The anatomy of a DQG certificate for HCCCO with C1–O at 1.4 Å, (9e, 10o)

The model geometry is linear, with these bond lengths in Å: C1–O 1.17; C1–C2 1.31; C2–C3 1.25; C3–H 1.07. From there C1–O is set to 1.4 Å, the pieces moving rigidly. H is the Coulomb Hamiltonian of 9 electrons in the 10 natural orbitals of a ²B₁ CASSCF/def2-SVP solution, with 9 inner orbitals (7 a₁, 1 b₁, 1 b₂) kept full. This finite model is defined by its integrals in double precision, and its lower bounds say nothing about the continuum.

Orbitals (C2v labels; main atomic weights):
1 (a₁): σ(C3–H); H 1s 40%, C3 2p 31%
2 (a₁): σ(C1–O); O 2p 59%, C1 2p 23%
3 (b₁): π(C–C); C2 2p 52%, C3 2p 33%
4 (b₂): π(C2–C3); C2 2p 52%, C3 2p 38%
5 (b₁): mixed π; C1 2p 46%, C3 2p 43%
6 (b₂): π*(C2–C3); C3 2p 60%, C2 2p 24%
7 (b₁): π*(C–C); C2 2p 46%, C1 2p 26%
8 (a₁): σ*(C1–O); O 2p 37%, C1 2s 29%, C1 2p 21%
9 (a₁): σ*(C3–H); H 1s 57%, C3 2s 27%
10 (b₂): π*(C1–O, C1–C2); C1 2p 51%, C2 2p 19%, non-valence 16%

The determinant Φ with occupations |2222100000⟩ and unpaired spins up lies at −188.6668 hartree. E is H's lowest doublet eigenvalue, in millihartree (mEh) from there, and −E will be called the correlation energy. Which spin and symmetry blocks of the D, Q and G conditions carry the lower bound, and which squares hold its slack?

Energy bounds are rounded outwards (lower ones down, upper ones up). The gaps and percentages that follow come from the printed numbers, except the channels' shares in Φ and Ψ, which are rounded to add up to 100%.

⟨H⟩ is linear in the one- and two-electron density matrices (the moments), so its minimum under conditions that every state obeys is a lower bound, here certified in interval arithmetic. The minimizing moments are called the optimum. With annihilators a, occupations n = a†a and their total N, ⟨B†B⟩ ≥ 0 for any linear combination B of monomials aa (D), a†a† (Q) or a†a (G). For aaa (T1) or a†aa (T2), the three-electron terms cancel in ⟨B†B + BB†⟩ ≥ 0. T2′ is ⟨B†B + CC†⟩ ≥ 0, where C is of type a†aa and B adds single annihilators to it. The moments are averaged over the doublet (Φ's and Ψ's below, too), and obey the sum rules ⟨S²⟩ = 3/4 and ⟨X(N − 9)⟩ = 0 for X = 1 or a†a. So the 9 electrons form 12 singlet and 24 triplet pairs, and the 11 holes 35/2 and 75/2. The singlet operators are P(p,q) = (a_p↑a_q↓ + a_q↑a_p↓)/√2, P(p,p) = a_p↑a_p↓ and C(p,q) = (a†_p↑a_q↑ + a†_p↓a_q↓)/√2, and the triplets are represented by R(p,q) = a_p↑a_q↑ and M(p,q) = a†_p↑a_q↓. Each condition thus splits into a singlet and a triplet channel, which are matrices with a row for each operator.

Full CI (6,940 ²B₁ functions) gives a state Ψ with the leading weights |2222100000⟩ 0.885, |2212101000⟩ 0.020, |2220120000⟩ 0.020, |2022100200⟩ 0.012, |2211210000⟩ 0.010, |2202102000⟩ 0.0073 and occupations 1.978, 1.971, 1.935, 1.912, 1.003, 0.076, 0.062, 0.029, 0.020, 0.014. Another doublet lies only about 61 mEh higher, so an optimum may resemble a mixture of states more than Ψ. Ψ proves E ≤ −135.590 and is numerically exact, so a lower bound's gap to that is its own slack. DQG gives E ≥ −166.7 in 0.3 s, a gap of 31.11 mEh, or 23% of the correlation energy.

The multipliers found write H − L = Σ w B†B, with L the bound and w ≥ 0 in mEh, up to the sum rules and the spin average. So in Φ the squares add up to −L = 166.7 mEh. These are the largest, with the leading terms of each normalized B (all such details are uncertified).
block | terms of B that annihilate Φ | its other terms | w | ⟨B†B⟩ in Φ | product
G singlet A₁ | 0.45 C(8,8) − 0.32 C(9,9) − 0.32 C(5,7) + … | 0.45 C(2,2) − 0.33 C(1,1) − 0.13 C(5,3) − 0.11 C(7,5) − 0.09 C(6,4) + … | 1803 | 0.025 | 45.1
G singlet A₁ | 0.45 C(3,7) − 0.43 C(4,10) + 0.32 C(4,6) + … | −0.24 C(3,3) + 0.23 C(2,2) + 0.23 C(1,1) − 0.21 C(4,4) + 0.13 C(7,3) + … | 890 | 0.034 | 30.3
G triplet A₁ | 0.84 M(1,9) − 0.43 M(1,1) − 0.15 M(9,9) + … | −0.09 M(9,1) + 0.06 M(5,5) + 0.05 M(6,4) + 0.04 M(5,3) + 0.04 M(7,5) + … | 701 | 0.015 | 10.5
G triplet A₁ | 0.83 M(2,8) + 0.42 M(2,2) + 0.31 M(8,8) + … | −0.10 M(8,2) + 0.04 M(7,5) − 0.03 M(5,5) + 0.02 M(5,3) + … | 865 | 0.012 | 10.4
That is 58% of the sum.

In Ψ they add up to the gap, and the bound would be exact if every B annihilated Ψ. These are the largest there.
block | terms of B that annihilate Φ | its other terms | w | ⟨B†B⟩ in Ψ | product
G singlet A₁ | 0.45 C(3,7) − 0.43 C(4,10) + 0.32 C(4,6) + … | −0.24 C(3,3) + 0.23 C(2,2) + 0.23 C(1,1) − 0.21 C(4,4) + 0.13 C(7,3) + … | 890 | 0.0037 | 3.29
G singlet A₁ | 0.45 C(8,8) − 0.32 C(9,9) − 0.32 C(5,7) + … | 0.45 C(2,2) − 0.33 C(1,1) − 0.13 C(5,3) − 0.11 C(7,5) − 0.09 C(6,4) + … | 1803 | 0.0016 | 2.88
D triplet A₁ | 0.68 R(1,9) + 0.57 R(4,10) − 0.40 R(3,7) + … | none above 0.01 | 524 | 0.0023 | 1.21
Q triplet A₁ | 0.69 R†(1,9) − 0.67 R†(4,6) − 0.24 R†(3,5) + … | −0.01 R†(5,7) | 259 | 0.0045 | 1.17
That is 27% of the sum.

Each channel's share of those two sums, over all its squares before rounding, and the bound without it:
channel | rows | in Φ | in Ψ | E ≥ without it | factor on the gap
D singlet | 55 | 7% | 11% | −180.6 | ×1.45
D triplet | 45 | < 1% | 12% | −170.4 | ×1.12
Q singlet | 55 | 9% | 6% | −174.5 | ×1.25
Q triplet | 45 | < 1% | 4% | −167.4 | ×1.02
G singlet | 100 | 66% | 51% | −2141 | ×64.5
G triplet | 100 | 18% | 16% | −187.2 | ×1.66

Without the G singlet, the optimum violates G, for example on orbitals 3 [π(C–C)], 5 [mixed π] and 7 [π*(C–C)]. Take B₁ = a†₅↑a₃↑ and B₂ = a†₅↑a₇↑.
rounded mean of | Ψ | optimum
B₁†B₁ = n₃↑(1−n₅↑) = n₃↑ − n₃↑n₅↑ | 0.489 | 0.146
B₂†B₂ = (1−n₅↑)n₇↑ = n₇↑ − n₅↑n₇↑ | 0.022 | 0.060
B₁†B₂ = (1 − n₅↑)a†₃↑a₇↑ | −0.033 | −0.256
In the last column the cross term's size exceeds the Cauchy–Schwarz limit √(0.146×0.060) = 0.094. For B = B₁ + B₂, ⟨B†B⟩ = 0.146 + 0.060 − 2×0.256 = −0.306, against 0.445 in Ψ.

Without the G triplet, the optimum violates G, for example on orbitals 3 [π(C–C)] and 4 [π(C2–C3)]. Take B₁ = a†₃↑a₃↓ and B₂ = a†₄↑a₄↓.
rounded mean of | Ψ | optimum
B₁†B₁ = (1−n₃↑)n₃↓ = n₃↓ − n₃↑n₃↓ | 0.024 | 0.006
B₂†B₂ = (1−n₄↑)n₄↓ = n₄↓ − n₄↑n₄↓ | 0.017 | 0.005
B₁†B₂ = a†₃↓a₃↑a†₄↑a₄↓ = a†₃↓a†₄↑a₄↓a₃↑ | −0.004 | −0.013
In the last column the cross term's size exceeds the Cauchy–Schwarz limit √(0.006×0.005) = 0.005. For B = B₁ + B₂, ⟨B†B⟩ = 0.006 + 0.005 − 2×0.013 = −0.015, against 0.033 in Ψ.

Without the D singlet, the optimum violates D, for example on orbital 5 [mixed π]. For B = a₅↓a₅↑, B†B = n₅↑n₅↓ has the mean 0.014 in Ψ, but −0.038 in that optimum.

Without the Q singlet, the optimum violates Q, for example on orbitals 3 [π(C–C)] and 5 [mixed π]. Take B₁ = a†₅↑a†₅↓ and B₂ = a†₃↑a†₃↓.
rounded mean of | Ψ | optimum
B₁†B₁ = (1−n₅↑)(1−n₅↓) = 1 − n₅↑ − n₅↓ + n₅↑n₅↓ | 0.011 | 0.057
B₂†B₂ = (1−n₃↑)(1−n₃↓) = 1 − n₃↑ − n₃↓ + n₃↑n₃↓ | 0.009 | 0.029
B₁†B₂ = a₅↓a₅↑a†₃↑a†₃↓ = a†₃↑a†₃↓a₅↓a₅↑ | −0.001 | −0.050
In the last column the cross term's size exceeds the Cauchy–Schwarz limit √(0.057×0.029) = 0.041. For B = B₁ + B₂, ⟨B†B⟩ = 0.057 + 0.029 − 2×0.050 = −0.014, against 0.018 in Ψ.

Without the D triplet, the optimum violates D, for example on orbitals 3 [π(C–C)] and 7 [π*(C–C)]. For B = a₇↑a₃↑, B†B = n₃↑n₇↑ has the mean 0.014 in Ψ, but −0.004 in that optimum.

Dropping a single symmetry block of G gives these lower bounds, and factors on the gap.
symmetry | rows | singlet | triplet
A₁ | 34 | −2097 (×63.0) | −186.3 (×1.63)
A₂ | 18 | −170.7 (×1.13) | −166.9 (×1.01)
B₁ | 24 | −169.9 (×1.10) | −166.7 (×1.00)
B₂ | 24 | −169.1 (×1.08) | −166.7 (×1.00)

Adding three-index channels to DQG, one at a time:
added | rows | E ≥ | gap closed | seconds
T1 doublet | 330 | −151.06 | 50% | 1.1
T1 quartet | 120 | −160.8 | 19% | 0.6
T2′ doublet | 1010 | −137.555 | 94% | 7.8
T2′ quartet | 450 | −153.64 | 42% | 1.5
all four | 1910 | −137.554 | 94% | 9.2